Exact dimer ground states of a spin-(½, ½, 1) chain with one dimer and a lone spin per cell

Each cell n ∈ ℤ has spins aₙ, bₙ and cₙ of lengths ½, ½ and 1 (ħ = 1), in that order. With Tₙ = aₙ + bₙ,

H = D + λV, D = Σₙ 0.5 Tₙ², V = Σₙ [bₙ·Tₙ₊₁ + cₙ·Tₙ₊₁ + cₙ·Tₙ + 2 bₙ₊₁·Tₙ].

Singlets on these dimers have energy 0. Bracket the range −λ₋ ≤ λ ≤ λ₊ in which no state is lower.

Bounds are rounded outwards (lower ones down, upper ones up), but values after ≈ are rounded to the nearest. Percentages come from the printed bounds.

If C is a spin, or a sum of spins, outside a dimer of total spin T, and has length at most ℓ, then −r T²/2 ≤ C·T ≤ ℓ T²/2, with r = 1 for ℓ = ½ and ℓ + 1 otherwise, the triplet being the worst case. H ≥ 0 as long as each dimer's term in D pays for its terms in λV.

For λ > 0, the terms of V, grouped by dimer, obey (bₙ₋₁ + cₙ₋₁ + cₙ + bₙ₊₁)·Tₙ + bₙ₊₁·Tₙ ≥ −(4 + 1) Tₙ²/2, so λ₊ ≥ 1/5. H is also the sum of the translates of

0.07 T₁² + 0.39 T₂² + 0.04 T₃² + λ[0.46 b₁·T₂ + 0.54 b₂·T₃ + 0.94 c₁·T₂ + 0.06 c₂·T₃ + 0.1 c₁·T₁ + 0.9 c₂·T₂ + 1.02 b₂·T₁ + 0.98 b₃·T₂],

which on a₁…b₃ first turns negative at |λ| = 0.2619 for total spin 0, 0.2163 for 1, 0.2167 for 2 and 0.2249 for 3 (and no sooner for any other), so λ₊ ≥ 0.216.

Any state with ⟨λV⟩ < 0 wins once |λ| > ⟨D⟩/|⟨V⟩|. Trial states that gained little or nothing are left out. As a product state that repeats every two cells, couple c₁ + c₂ (spin 2) with a₂ to total spin 3/2, pointing down, so that, for example, ⟨c₁·a₂⟩ = −3/4, ⟨cᶻ₁⟩ = −9/10 and ⟨aᶻ₂⟩ = 3/10; couple b₂ + a₃ (spin 1) with b₃ to total spin ½, pointing up, so that, for example, ⟨b₂·b₃⟩ = −1/2, ⟨bᶻ₂⟩ = 1/3 and ⟨bᶻ₃⟩ = −1/6. Per cell this has ⟨D⟩ = 11/20 and ⟨V⟩ = −337/180, so λ₊ ≤ 99/337 ≈ 0.2938. The best state of a finite run, with singlets and unpolarized lone spins elsewhere, gives λ₊ ≤ 0.2739 on c₁…b₃ (total spin 1), 0.2643 on c₁…c₃ (2), 0.2616 on a₁…b₃ (1), 0.2518 on c₁…b₄ (2), 0.2486 on c₁…c₄ (3) and 0.2473 on a₁…b₄ (2). Matrix-product states of bond dimension χ give λ₊ ≤ 0.4062/1.6881 ≤ 0.2407 (χ = 8), 0.2926/1.2308 ≤ 0.2378 (χ = 16) and 0.2845/1.1979 ≤ 0.2375 (χ = 32). Sharing each term among its copies in a cluster, equally or optimally, gives these lower bounds on λ₊:

best cluster tried of each length | equal shares | optimized | short of 0.2375 by | time
a₁…b₂ | 0.166 | 0.169 | 29% | 0.02 s
c₁…b₃ | 0.163 | 0.192 | 19% | 0.04 s
b₁…b₃ | 0.158 | 0.209 | 12% | 0.05 s
a₁…b₃ | 0.174 | 0.216 | 9.1% | 0.09 s
a₁…c₃ | 0.187 | 0.218 | 8.2% | 0.2 s
b₁…b₄ | 0.184 | 0.223 | 6.1% | 1 s
a₁…b₄ | 0.185 | 0.225 | 5.3% | 7 s

So 0.225 ≤ λ₊ ≤ 0.2375. The lower bound comes from the row a₁…b₄, and the upper from the state with χ = 32, by separate certificates that are not printed.

For λ < 0, the terms of −V, grouped by dimer, obey −(bₙ₋₁ + cₙ₋₁ + cₙ + bₙ₊₁)·Tₙ − bₙ₊₁·Tₙ ≥ −(3 + 1/2) Tₙ²/2, so λ₋ ≥ 2/7.

As a product state that repeats every cell, point a₁, b₁, c₁ up. Per cell this has ⟨D⟩ = 1 and ⟨V⟩ = 7/2, so λ₋ ≤ 2/7 ≈ 0.2857. So λ₋ = 2/7 exactly.